N-representability conditions along a potential curve: starting from 6 electrons in 6 orbitals of the triplet [CH]CCC with its C3–C4 bond stretched to 1.80 Å

We compare three geometries.
A. The triplet C₄H₈ (SMILES [CH]CCC, with its heavy atoms numbered from the left), with its C3–C4 bond stretched from 1.52 to 1.80 Å. Bond lengths in Å: C3–H8 1.09.
B. The triplet C₄H₈, with its C3–C4 bond stretched from 1.52 to 2.15 Å. Bond lengths in Å: C3–H8 1.09.
C. The triplet C₄H₈, with its C3–C4 bond stretched from 1.52 to 2.60 Å. Bond lengths in Å: C3–H8 1.09.

We keep 6 electrons in 6 localized ROHF/6-31G* orbitals of the triplet, and freeze the other 26. Filled in the mean field: 1 = σ(C3–C4), 2 = σ(C3–H8). Half filled: 3 = sp(C1), 4 = p(C1). Empty: 5 = σ*(C3–C4), 6 = σ*(C3–H8).

H = Σ h_pq E_pq + ½ Σ (pq|rs)(E_pq E_rs − δ_qr E_ps), where E_pq = a_p†a_q + b_p†b_q, and a and b annihilate up and down electrons. Our bounds are for this finite model, defined by these rounded integrals, with h_pq = h_qp, (pq|rs) = (qp|rs) = (rs|pq) and all others zero. Repulsion integrals under 12 were replaced by their mean field. All energies are in millihartree. H leaves out the nuclear repulsion and the frozen electrons' energy, which change with the geometry, so only the gaps can be compared between geometries. Each integral is given at A/B/C.
h11 = −2212/−1935/−1713, h22 = −2483/−2440/−2400, h33 = −1592/−1583/−1573, h44 = −1578/−1568/−1556, h55 = −1666/−1649/−1599, h66 = −1598/−1544/−1495, h12 = −118/−82/−56, h13 = −13/−21/−30, h14 = −13/−21/−29, h15 = −246/−275/−304, h16 = −53/−40/−39, h23 = −1/−1/−1, h24 = −1/−1/−2, h25 = −55/−48/−40, h26 = −148/−136/−116, h35 = −13/−13/0, h36 = 4/4/3, h45 = −13/−12/5, h46 = −4/−5/−29, h56 = −15/−28/−39
(11|11) = 597/506/435, (11|22) = 374/347/321, (11|33) = 160/156/151, (11|44) = 172/166/161, (11|55) = 560/493/435, (11|66) = 381/348/318, (22|22) = 697/700/701, (22|33) = 188/188/187, (22|44) = 206/205/204, (22|55) = 394/377/361, (22|66) = 638/639/639, (33|33) = 594/593/591, (33|44) = 496/495/492, (33|55) = 165/163/161, (33|66) = 187/186/186, (44|44) = 542/539/536, (44|55) = 178/175/173, (44|66) = 203/203/202, (55|55) = 572/521/472, (55|66) = 403/380/360, (66|66) = 636/635/635
(12|12) = 15/15/15, (15|15) = 153/154/158, (16|16) = 16/14/13, (25|25) = 20/21/22, (26|26) = 156/156/156, (34|34) = 42/42/42, (56|56) = 21/20/19
(11|12) = 21/22/19, (11|13) = −15/−14/−14, (11|14) = −19/−17/−16, (11|25) = 27/24/20, (11|26) = 80/68/58, (11|35) = 12/14/16, (11|45) = 17/18/20, (22|12) = 12/0/0, (22|15) = 106/117/129, (22|16) = 27/27/27, (22|46) = 0/0/12, (33|13) = 15/19/24, (33|14) = 14/17/21, (33|15) = 23/26/30, (33|35) = −14/−20/−26, (33|45) = −21/−26/−31, (44|13) = 12/15/19, (44|14) = 17/20/24, (44|15) = 27/31/34, (44|35) = −12/−16/−21, (44|45) = −23/−28/−34, (55|12) = 16/17/15, (55|13) = −14/−13/−13, (55|14) = −17/−16/−15, (55|15) = 0/12/16, (55|25) = 21/19/16, (55|26) = 93/85/79, (55|35) = 0/14/16, (55|45) = 15/17/19, (66|15) = 112/120/129, (66|16) = 19/20/22
(12|16) = 12/0/0, (12|25) = 16/17/18, (12|26) = 0/14/15, (12|56) = 14/13/12, (13|15) = 0/0/12, (14|15) = 0/0/14, (15|26) = 43/43/44, (15|45) = 0/0/−12, (16|25) = 12/0/0, (16|56) = 17/15/14, (25|56) = 17/17/16

We want one set of conditions that bounds the energy E of the lowest triplet well at all three geometries. Which are needed where? The variational 2-RDM (two-electron reduced density matrix) lower bound, or bootstrap, is a semidefinite program. Its unknowns are the one- and two-body moments (expectation values), and it minimizes ⟨H⟩ under conditions that the true state meets. The moments that it finds, the minimizer, need not be those of any state. They can be taken real, and averaged over spin rotations. For an open shell, averaging over rotations makes the program smaller but the bound weaker. We start with the sum rules ⟨N⟩ = 6, ⟨E_pq N⟩ = 6⟨E_pq⟩ and ⟨S²⟩ = 2, and with ⟨O†O⟩ ≥ 0 for every O that removes two electrons (the P condition), adds two (Q) or moves one (G). At each step we try further conditions, going on to larger ones, up to a limit, if none gains much. We shortlist them by their results, and from that list keep the cheapest that lowers the largest gap at least two thirds as much as the best.

For orbital 1, say, α1 = a1†a1, β1 = b1†b1, α1′ = 1 − α1, n1 = E11, m1 = 2 − n1, q1 = n1 − 1, S1 is its spin, and z1, s1 and d1 project on zero, single and double occupation. Numbers are computed in floating point unless they are called proved. Proved bounds are rounded outwards. Unproved energies and gains can be off by 1 in their last digit, as we round them so that they add up. Working uses the printed numbers, an expectation value given without working uses the unrounded moments, and a 0 may be a small number rounded.

The upper bounds come from trial states. Their main configurations are given as the number of electrons in each orbital, with their weights rounded down.
At A, the lowest triplet eigenvector is at −7930.963, with 221100 97.3%, 021120 1.6%, 201102 0.76%, 111111 0.16%.
At B, the lowest triplet eigenvector is at −7502.901, with 221100 95.0%, 021120 3.8%, 201102 0.73%, 111111 0.18%, 001122 0.03%.
At C, the lowest triplet eigenvector is at −7178.201, with 221100 89.4%, 021120 9.0%, 201102 0.68%, 111111 0.16%, 021210 0.15%, 022110 0.10%.

Step 1. P, Q and G leave gaps of 1.434, 1.617 and 2.991.

We look at A. We show a few of the moments, rounded, in units of 10⁻⁵. We mostly pick ones that differ a lot from the trial state's, or that a test below depends on.
moment | meaning | trial state | minimizer
z2 | σ(C3–H8) empty | 793 | 879
S1·S4 | spin correlation of σ(C3–C4) and p(C1) | 0 | −387
S2·S5 | spin correlation of σ(C3–H8) and σ*(C3–C4) | 39 | 53
S3·S6 | spin correlation of sp(C1) and σ*(C3–H8) | 1 | 397
S4·S5 | spin correlation of p(C1) and σ*(C3–C4) | 0 | −615
E51² | a pair from σ(C3–C4) to σ*(C3–C4) | −25378 | −26019
E62² | a pair from σ(C3–H8) to σ*(C3–H8) | −17615 | −18264
Against the trial state, the minimizer changes the terms of H that move no electrons by +1.92. Among the others, it saves most on moving a pair from σ(C3–H8) to σ*(C3–H8) (−1.01), then a pair from σ(C3–C4) to σ*(C3–C4) (−0.98), then two electrons from σ(C3–C4) and σ(C3–H8) to σ*(C3–C4) and σ*(C3–H8) (−0.40).

To find the numbered tests, we scan thousands of simple inequalities at the minimizer, and pick a few that it breaks, favouring short ones with a large estimated gain.

(1) The spin of σ*(C3–C4) can couple to σ(C3–H8) only while that holds one electron, and S2·S5 is −¾ in a singlet and ¼ in a triplet. So S2·S5 ≤ ¼ s2.
⟨¼ s2 − S2·S5⟩ = ¼(98) − 53 = −28.5, which is impossible. The trial state gives 6.

We look at B. The unit is now 10⁻⁴.
moment | meaning | trial state | minimizer
d5 | σ*(C3–C4) doubly occupied | 395 | 412
S3·S5 | spin correlation of sp(C1) and σ*(C3–C4) | 0 | −67
S4·S5 | spin correlation of p(C1) and σ*(C3–C4) | 0 | −154
E51² | a pair from σ(C3–C4) to σ*(C3–C4) | −3871 | −3925
E61E52 | electrons from σ(C3–C4) to σ*(C3–H8) and from σ(C3–H8) to σ*(C3–C4) | 317 | 86
Against the trial state, the minimizer changes the terms of H that move no electrons by +3.03. Among the others, it saves most on moving a pair from σ(C3–C4) to σ*(C3–C4) (−0.83), then two electrons from σ(C3–C4) and σ(C3–H8) to σ*(C3–C4) and σ*(C3–H8) (−0.80), then an electron from p(C1) to σ*(C3–C4) (−0.73).

(2) The spin of σ*(C3–C4) can't pair fully with σ(C3–C4) and p(C1) at once. They have spin j ≤ 1, and its product with a spin ½ is at least −(j + 1)/2. So S5·(S1 + S4) ≥ −s5.
⟨s5 + S1·S5 + S4·S5⟩ = 28 + (−10) + (−154) = −136, which is impossible. The trial state gives 7.7.

We look at C.
moment | meaning | trial state | minimizer
S2·S3 | spin correlation of σ(C3–H8) and sp(C1) | 0 | 40
S3·S5 | spin correlation of sp(C1) and σ*(C3–C4) | 6 | −126
S4·S5 | spin correlation of p(C1) and σ*(C3–C4) | 4 | −183
E54 | an electron from p(C1) to σ*(C3–C4) | 7 | 57
E53E45 | electrons from sp(C1) to σ*(C3–C4) and from σ*(C3–C4) to p(C1) | 6 | 737
Against the trial state, the minimizer changes the terms of H that move no electrons by +5.12. Among the others, it saves most on moving an electron from p(C1) to σ*(C3–C4) (−2.01), then two electrons from σ(C3–C4) and σ(C3–H8) to σ*(C3–C4) and σ*(C3–H8) (−1.17), then a pair from σ(C3–H8) to σ*(C3–H8) (−0.93).

(3) An odd number of electrons in sp(C1) leaves a net spin. With Y = q3 and T = 2 S2 − S3 + 2 S6, Y + 2Tz is odd, so its square is at least 1, and averaging over rotations gives 3Y² + 4T² ≥ 3.
⟨Y²⟩ = ⟨1 − s3⟩ = 10000 − 9975 = 25
⟨T²⟩ = ⟨3 s2 + ¾ s3 + 3 s6 − 4 S2·S3 + 8 S2·S6 − 4 S3·S6⟩ = 3(17) + ¾(9975) + 3(25) − 4(40) + 8(−13) − 4(36) ≈ 7199
⟨3Y² + 4T² − 3⟩ = 3(25) + 4(7199) − 30000 = −1129, which is impossible. The trial state gives 84.

Erdahl's T1 condition is ⟨O†O + OO†⟩ ≥ 0 for any sum O of products of three annihilators. The three-body terms cancel.
(4) This tests the amplitude for moving an electron from sp(C1) to p(C1) with the T1 operators u = a1b3a5, v = a1a4b5 and w = b1a4a5, writing (u,v) for ⟨u†v + vu†⟩.
(u,u) = ⟨α1β3α5 + α1′β3′α5′⟩ = ⟨¼ m1 + ¼ n5 − ¼ m1q3 − ¼ m1n5 + ¼ q3n5 − ⅓ S1·S3 + ⅓ S1·S5 − ⅓ S3·S5⟩ = ¼(2060) + ¼(2037) − ¼(157) − ¼(3910) + ¼(114) − ⅓(126) + ⅓(8) − ⅓(−126) ≈ 39
(v,v) = ⟨α1α4β5 + α1′α4′β5′⟩ = ⟨¼ m1 + ¼ n5 − ¼ m1q4 − ¼ m1n5 + ¼ q4n5 + ⅓ S1·S4 − ⅓ S1·S5 − ⅓ S4·S5⟩ = ¼(2060) + ¼(2037) − ¼(−14) − ¼(3910) + ¼(−74) + ⅓(−41) − ⅓(8) − ⅓(−183) ≈ 76
(w,w) = ⟨β1α4α5 + β1′α4′α5′⟩ = ⟨¼ m1 + ¼ n5 − ¼ m1q4 − ¼ m1n5 + ¼ q4n5 − ⅓ S1·S4 − ⅓ S1·S5 + ⅓ S4·S5⟩ = ¼(2060) + ¼(2037) − ¼(−14) − ¼(3910) + ¼(−74) − ⅓(−41) − ⅓(8) + ⅓(−183) = −18.25, which is already impossible
(u,v) = ⟨−a4†b5†b3a5⟩ = ⟨−⅙ E43n5 − ⅓ E53E45⟩ = −⅙(−13) − ⅓(737) = −243.5
(u,w) = ⟨−a4†b1†b3a1⟩ = ⟨⅙ E43m1 − ⅓ E41E13⟩ = ⅙(−2) − ⅓(602) = −201
(v,w) = ⟨−a1†b5†b1a5⟩ = ⟨⅔ S1·S5⟩ = ⅔(8) ≈ 5.3
For O = u + v + w, (O,O) = 39 + 76 + (−18.25) + 2(−243.5) + 2(−201) + 2(5.3) ≈ −782, which is impossible. The trial state gives 14.6.

T2 is like T1, but for products of a creator followed by two annihilators. Braces limit O to some orbitals. Three sets in braces give the orbitals for each of O's three factors. Doublet or quartet limits O to that spin. We can ask that a few orbitals have a positive reduced density matrix, with only the electron numbers and spins that the other orbitals can complete. Its higher moments are new unknowns, shared with any other condition on those orbitals.
A condition's cost is its number of Lagrange multipliers: one for an equation or inequality, and r(r + 1)/2 for each spin block with r rows, which makes 2034 for P, Q and G. Its gain is the rise in the bound when we add it and solve again.
To search for good orbitals for a type of condition, we estimate the gains of many choices at one geometry, solve with up to three of the most promising, and list the best at that geometry. Other candidates may just take the orbitals of a numbered test. In all we solve with 17 conditions, and list 12.
condition | cost | gain at A | gain at B | gain at C | largest gap
(2) alone | 1 | 0.005 | 0.021 | 0.002 | 2.989
(3) alone | 1 | 0.010 | 0.023 | 0.047 | 2.944
(4) with any coefficients | 6 | 0.015 | 0.111 | 0.678 | 2.313
T1 on {1}{5}{3,4} | 13 | 0.055 | 0.188 | 0.826 | 2.165
density matrix of {2,5} | 15 | 0.019 | 0.001 | 0.000 | 2.991
T2 on {3,4,5}†{1}{5} | 27 | 0.066 | 0.297 | 0.874 | 2.117
(1) for every choice of orbitals | 30 | 0.070 | 0.059 | 0.117 | 2.874
T1 on {1}{3,4}{3,5} | 34 | 0.061 | 0.229 | 0.980 | 2.011
quartet T1 on {1,3,4,5,6} | 55 | 0.057 | 0.175 | 0.827 | 2.164
(3) for every choice of orbitals | 60 | 0.029 | 0.053 | 0.090 | 2.901
quartet T1 | 210 | 0.087 | 0.259 | 1.024 | 1.967
quartet T2 on {1,3,4,5} | 300 | 0.110 | 0.398 | 1.154 | 1.837
We keep T1 on {1}{5}{3,4}, and the gaps become 1.379, 1.429 and 2.165.

Step 2. The largest gap is at C.
moment | meaning | trial state | minimizer
m1q3 | holes in σ(C3–C4) times excess electrons in sp(C1) | 19 | 158
m2n5 | holes in σ(C3–H8) times electrons in σ*(C3–C4) | 59 | 167
m2n6 | holes in σ(C3–H8) times electrons in σ*(C3–H8) | 327 | 365
S2·S3 | spin correlation of σ(C3–H8) and sp(C1) | 0 | 37
E61E52 | electrons from σ(C3–C4) to σ*(C3–H8) and from σ(C3–H8) to σ*(C3–C4) | 248 | 44

(5) An odd number of electrons in σ(C3–H8), σ*(C3–C4) and σ*(C3–H8) leaves a net spin. With Y = m2 − n5 − n6 + 1 and T = S2 + S5 + S6, Y + 2Tz is odd, so 3Y² + 4T² ≥ 3.
⟨Y²⟩ = ⟨1 + 3 m2 − n5 − n6 + 2 z2 + 2 d5 + 2 d6 − 2 m2n5 − 2 m2n6 + 2 n5n6⟩ = 10000 + 3(197) − 1975 − 195 + 2(90) + 2(965) + 2(85) − 2(167) − 2(365) + 2(89) = 9815
⟨T²⟩ = ⟨¾ s2 + ¾ s5 + ¾ s6 + 2 S2·S5 + 2 S2·S6 + 2 S5·S6⟩ = ¾(16) + ¾(44) + ¾(25) + 2(3) + 2(−13) + 2(−7) = 29.75
⟨3Y² + 4T² − 3⟩ = 3(9815) + 4(29.75) − 30000 = −436, which is impossible. The trial state gives 3.9.

(6) An orbital that is empty or doubly occupied acts as a spin ½ (Anderson's pseudospin), which adding a pair flips. W = ¼[(n1 − 1)(n3 − 1) + (E13² + E31²)] is a product of the pseudospins of σ(C3–C4) and sp(C1). It is ¼ or −¾ if neither is singly occupied, and otherwise 0. So W ≥ −¾(1 − s3).
⟨¾(1 − s3) + W⟩ = ⟨¾ + ¼ q3 − ¾ s3 − ¼ m1q3 + ½ E31²⟩ = 7500 + ¼(6) − ¾(9975) − ¼(158) + ½(−13) = −25.75, which is impossible. The trial state gives 5.5.

We solve with 15 conditions, and list 9.
condition | cost | gain at A | gain at B | gain at C | largest gap
(5) alone | 1 | 0.003 | 0.026 | 0.071 | 2.094
(6) for every choice of orbitals | 30 | 0.001 | 0.003 | 0.011 | 2.154
T1 on {2,5,6} | 37 | 0.162 | 0.270 | 0.293 | 1.872
T2 on {1,2,3,4,5,6}†{2}{6} | 99 | 0.055 | 0.093 | 0.244 | 1.921
density matrix of {2,5,6} | 103 | 0.426 | 0.403 | 0.435 | 1.730
T1 on {1,2,5,6} | 220 | 1.019 | 0.768 | 0.769 | 1.396
quartet T2 on {1,2,3,4,5}†{1,5,6}{2,5,6} | 465 | 0.889 | 0.756 | 0.695 | 1.470
quartet T2 on {1,2,3,5,6}†{1,5,6}{2,5,6} | 465 | 0.949 | 0.647 | 0.660 | 1.505
T1 on {1,4}{4,5}{1,2,3,5,6} | 490 | 0.154 | 0.400 | 0.654 | 1.511
We keep T1 on {1,2,5,6}, and the gaps become 0.360, 0.661 and 1.396.

Step 3. The largest gap is at C.
moment | meaning | trial state | minimizer
m1q3 | holes in σ(C3–C4) times excess electrons in sp(C1) | 19 | 143
q4n5 | excess electrons in p(C1) times electrons in σ*(C3–C4) | −5 | −124
E54 | an electron from p(C1) to σ*(C3–C4) | 7 | 21
E31m1 | an electron from σ(C3–C4) to sp(C1), times holes in σ(C3–C4) | 38 | −83
E13E54 | electrons from sp(C1) to σ(C3–C4) and from p(C1) to σ*(C3–C4) | 6 | −486

(7) This tests the amplitude for moving two electrons from sp(C1) and p(C1) to σ(C3–C4) and σ*(C3–C4) with the T1 operators u = a1b1a5, v = b1a3a5 and w = a3b3a4.
(u,u) = ⟨α1β1α5 + α1′β1′α5′⟩ = ⟨½ n5 + z1 − ½ m1n5⟩ = ½(1969) + 967 − ½(3868) = 17.5
(v,v) = ⟨β1α3α5 + β1′α3′α5′⟩ = ⟨¼ m1 + ¼ n5 − ¼ m1q3 − ¼ m1n5 + ¼ q3n5 − ⅓ S1·S3 − ⅓ S1·S5 + ⅓ S3·S5⟩ = ¼(1984) + ¼(1969) − ¼(143) − ¼(3868) + ¼(114) − ⅓(10) − ⅓(−8) + ⅓(−22) = 6
(w,w) = ⟨α3β3α4 + α3′β3′α4′⟩ = ⟨½ − ½ s3 + ½ q3q4⟩ = 5000 − ½(9975) + ½(8) = 16.5
(u,v) = ⟨a3†a1β1′ − a3†a1α5⟩ = ⟨½ E31m1 − ⅙ E31n5 + ⅙ E51E35⟩ = ½(−83) − ⅙(61) + ⅙(−32) = −57
(u,w) = 0
(v,w) = ⟨−a5†b1†b3a4⟩ = ⟨−⅓ E13E54 − ⅙ E53E14⟩ = −⅓(−486) − ⅙(479) ≈ 82
For O = u + v − w, (O,O) = 17.5 + 6 + 16.5 + 2(−57) − 2(0) − 2(82) = −238, which is impossible. The trial state gives 45.

T2′ extends T2 by letting each of its two squares add its own single annihilators, on any of the same orbitals, to O.
(8) This tests the amplitude for moving two electrons from sp(C1) and p(C1) to σ(C3–C4) and σ*(C3–C4) with the T2′ operators u = E31a5, v = q3a4 and w = q4a5.
(u,u) = ⟨½ m1 + ½ n5 + ½ m1q3 − ½ m1n5 − ½ q3n5 − 2 S1·S3⟩ = ½(1984) + ½(1969) + ½(143) − ½(3868) − ½(114) − 2(10) = 37
(v,v) = ⟨1 − s3⟩ = 10000 − 9975 = 25
(w,w) = ⟨1 − s4⟩ = 10000 − 9961 = 39
(u,v) = ⟨½ E13E54⟩ = ½(−486) = −243
(u,w) = ⟨E31q4⟩ = −104
(v,w) = ⟨−½ E54q3⟩ = −½(96) = −48
For O = u + v + w, (O,O) = 37 + 25 + 39 + 2(−243) + 2(−104) + 2(−48) = −689, which is impossible. The trial state gives 89.

We solve with 11 conditions, and list 7.
condition | cost | gain at A | gain at B | gain at C | largest gap
(8) alone | 1 | 0.001 | 0.002 | 0.061 | 1.335
(7) with any coefficients | 6 | 0.002 | 0.007 | 0.089 | 1.307
quartet T2 on {1,3,4,5,6}†{1,5}{4,5} | 120 | 0.035 | 0.191 | 0.221 | 1.175
quartet T1 | 210 | 0.026 | 0.024 | 0.117 | 1.279
T1 on {1,3,4,5} | 220 | 0.081 | 0.294 | 0.554 | 0.842
T1 on {1,5}{1,4,5}{2,3,4,5} | 328 | 0.062 | 0.240 | 0.447 | 0.949
T2′ on {3,4}†{4,5}{1,3,4} | 520 | 0.023 | 0.087 | 0.363 | 1.033
We keep T1 on {1,3,4,5}, and the gaps become 0.279, 0.367 and 0.842.

Step 4. The largest gap is at C.
moment | meaning | trial state | minimizer
z2 | σ(C3–H8) empty | 79 | 81
q3n6 | excess electrons in sp(C1) times electrons in σ*(C3–H8) | 0 | −22
S2·S3 | spin correlation of σ(C3–H8) and sp(C1) | 0 | 25
S2·S4 | spin correlation of σ(C3–H8) and p(C1) | 0 | 20
E51E62 | electrons from σ(C3–C4) to σ*(C3–C4) and from σ(C3–H8) to σ*(C3–H8) | −766 | −870

(9) This tests the amplitude for moving an electron from σ(C3–C4) to sp(C1) with the T1 operators u = a2b3a6 and v = a1b2a6.
(u,u) = ⟨α2β3α6 + α2′β3′α6′⟩ = ⟨¼ m2 + ¼ n6 − ¼ m2q3 − ¼ m2n6 + ¼ q3n6 − ⅓ S2·S3 + ⅓ S2·S6 − ⅓ S3·S6⟩ = ¼(186) + ¼(184) − ¼(−22) − ¼(338) + ¼(−22) − ⅓(25) + ⅓(−15) − ⅓(13) ≈ −9.7, which is already impossible
(v,v) = ⟨α1β2α6 + α1′β2′α6′⟩ = ⟨½ n6 + ¼ m1m2 − ¼ m1n6 − ¼ m2n6 − ⅓ S1·S2 + ⅓ S1·S6 − ⅓ S2·S6⟩ = ½(184) + ¼(74) − ¼(78) − ¼(338) − ⅓(−8) + ⅓(4) − ⅓(−15) = 15.5
(u,v) = ⟨a2†b3†b2a1⟩ = ⟨−⅙ E31m2 + ⅓ E32E21⟩ = −⅙(10) + ⅓(19) ≈ 4.7
For O = 6u − v, (O,O) = 36(−9.7) + 15.5 − 12(4.7) ≈ −390, which is impossible. The trial state gives 88. Mixing in 390/478 ≈ 82% of the trial state would repair it, so alone it can close at most that much of the gap.

(10) The spin of sp(C1) can couple to σ(C3–H8) only while that holds one electron. So S2·S3 ≤ ¼ s2.
⟨¼ s2 − S2·S3⟩ = ¼(24) − 25 = −19, which is impossible. The trial state gives 4.6.

We solve with 34 conditions, and list 12. From a long list like this one we also drop some at random, but never the best of all at that geometry.
condition | cost | gain at A | gain at B | gain at C | largest gap
(9) alone | 1 | 0.000 | 0.000 | 0.003 | 0.839
(9) with any coefficients | 3 | 0.000 | 0.000 | 0.003 | 0.839
density matrix of {2,3} | 15 | 0.002 | 0.001 | 0.002 | 0.840
(10) for every choice of orbitals | 30 | 0.001 | 0.000 | 0.004 | 0.838
quartet T2 on {1,4,5} | 45 | 0.001 | 0.001 | 0.014 | 0.828
quartet T2 on {1,2,3,5,6}†{1,5,6}{2,5,6} | 465 | 0.033 | 0.017 | 0.072 | 0.770
quartet T2 on {1,2,4,5,6}†{1,5,6}{2,5,6} | 465 | 0.042 | 0.020 | 0.093 | 0.749
density matrix of {1,2,5,6} | 813 | 0.110 | 0.146 | 0.401 | 0.441
T1 on {1,2,4,5,6} | 875 | 0.071 | 0.067 | 0.217 | 0.625
quartet T2 on {1,2,4,5,6} | 1275 | 0.059 | 0.038 | 0.166 | 0.676
all of T1 | 2695 | 0.175 | 0.173 | 0.561 | 0.281
T2′ on {2,3,5,6}†{1,2,4}{1,2,4,6} | 2928 | 0.105 | 0.073 | 0.138 | 0.704
We keep the density matrix of {1,2,5,6}, and the gaps become 0.169, 0.221 and 0.441.

Step 5. The largest gap is at C.
moment | meaning | trial state | minimizer
m2q3 | holes in σ(C3–H8) times excess electrons in sp(C1) | 0 | −26
q3n6 | excess electrons in sp(C1) times electrons in σ*(C3–H8) | 0 | −24
S2·S3 | spin correlation of σ(C3–H8) and sp(C1) | 0 | 26
S2·S4 | spin correlation of σ(C3–H8) and p(C1) | 0 | 22
E61E52 | electrons from σ(C3–C4) to σ*(C3–H8) and from σ(C3–H8) to σ*(C3–C4) | 248 | 195

(11) This tests the spins and occupations of σ(C3–H8), sp(C1) and σ*(C3–H8) with the T2 operators u = E32a6 and v = E36a2.
(u,u) = ⟨½ m2 + ½ n6 + ½ m2q3 − ½ m2n6 − ½ q3n6 − 2 S2·S3⟩ = ½(182) + ½(180) + ½(−26) − ½(332) − ½(−24) − 2(26) = −38, which is already impossible
(v,v) = ⟨½ m2 + ½ n6 + ½ m2q3 − ½ m2n6 − ½ q3n6 − 2 S3·S6⟩ = ½(182) + ½(180) + ½(−26) − ½(332) − ½(−24) − 2(13) = −12, which is already impossible
(u,v) = ⟨−¼ m2 − ¼ n6 − ¼ m2q3 + ¼ m2n6 + ¼ q3n6 + S2·S3 − S2·S6 + S3·S6⟩ = −¼(182) − ¼(180) − ¼(−26) + ¼(332) + ¼(−24) + 26 − (−13) + 13 = 45
For O = 2u − v, (O,O) = 4(−38) + (−12) − 4(45) = −344, which is impossible. The trial state gives 38.

(12) This tests the amplitude for moving two electrons from p(C1) to sp(C1) and σ*(C3–H8) with the T1 operators u = a2b3a6 and v = a2a4b4.
(u,u) = ⟨α2β3α6 + α2′β3′α6′⟩ = ⟨¼ m2 + ¼ n6 − ¼ m2q3 − ¼ m2n6 + ¼ q3n6 − ⅓ S2·S3 + ⅓ S2·S6 − ⅓ S3·S6⟩ = ¼(182) + ¼(180) − ¼(−26) − ¼(332) + ¼(−24) − ⅓(26) + ⅓(−13) − ⅓(13) ≈ −9.3, which is already impossible
(v,v) = ⟨α2α4β4 + α2′α4′β4′⟩ = ⟨½ + ½ q4 − ½ s4 − ½ m2q4⟩ = 5000 + ½(3) − ½(9966) − ½(27) = 5
(u,v) = ⟨−a6†b3†b4a4⟩ = ⟨−½ E34E64⟩ = −½(10) = −5
For O = 4u + v, (O,O) = 16(−9.3) + 5 + 8(−5) ≈ −184, which is impossible. The trial state gives 50. So alone it can close at most 184/234 ≈ 79% of the gap.

We solve with 10 conditions, and list 7.
condition | cost | gain at A | gain at B | gain at C | largest gap
(12) alone | 1 | 0.000 | 0.000 | 0.003 | 0.438
(12) with any coefficients | 3 | 0.001 | 0.000 | 0.003 | 0.438
(11) for every choice of orbitals | 120 | 0.002 | 0.001 | 0.010 | 0.431
quartet T1 | 210 | 0.054 | 0.049 | 0.059 | 0.382
quartet T2 on {1,3,4,5} | 300 | 0.004 | 0.003 | 0.025 | 0.416
quartet T2 on {1,2,3,4,5,6}†{1,4,5,6}{2,4,5,6} | 1830 | 0.087 | 0.061 | 0.121 | 0.320
all of T1 | 2695 | 0.127 | 0.138 | 0.284 | 0.157
We keep all of T1, and the gaps become 0.042, 0.083 and 0.157.

The non-parallelity error, the largest gap less the smallest, has gone from 1.557 to 0.115. For comparison, P, Q and G would leave 0.104, 0.194 and 0.281 with all of T1 at a cost of 2695, or 0.007, 0.013 and 0.070 with all of T2′ at a cost of 30201.

For the member of the multiplet with Sz = S, which S₊ annihilates, instead of the average over rotations, P, Q and G alone would cost 5772 and leave an energy gap of 1.210 at A, 0.916 at B and 1.130 at C.

For the conditions that we kept, the Lagrange multipliers write H as a constant plus terms with nonnegative expectation values (a sum-of-squares certificate, too long to print). Rounding them and the trial states, checking in exact arithmetic and rounding the result outwards proves −7931.005 ≤ E(A) ≤ −7930.962, −7502.984 ≤ E(B) ≤ −7502.900 and −7178.359 ≤ E(C) ≤ −7178.201.
Evaluating the certificate in the trial state shows where the remaining gap at C is, rounded so as to add up: 0.013 in P, 0.021 in Q, 0.051 in G, 0.018 in the density matrix of {1,2,5,6} and 0.054 in all of T1. The other conditions have under 0.001 each.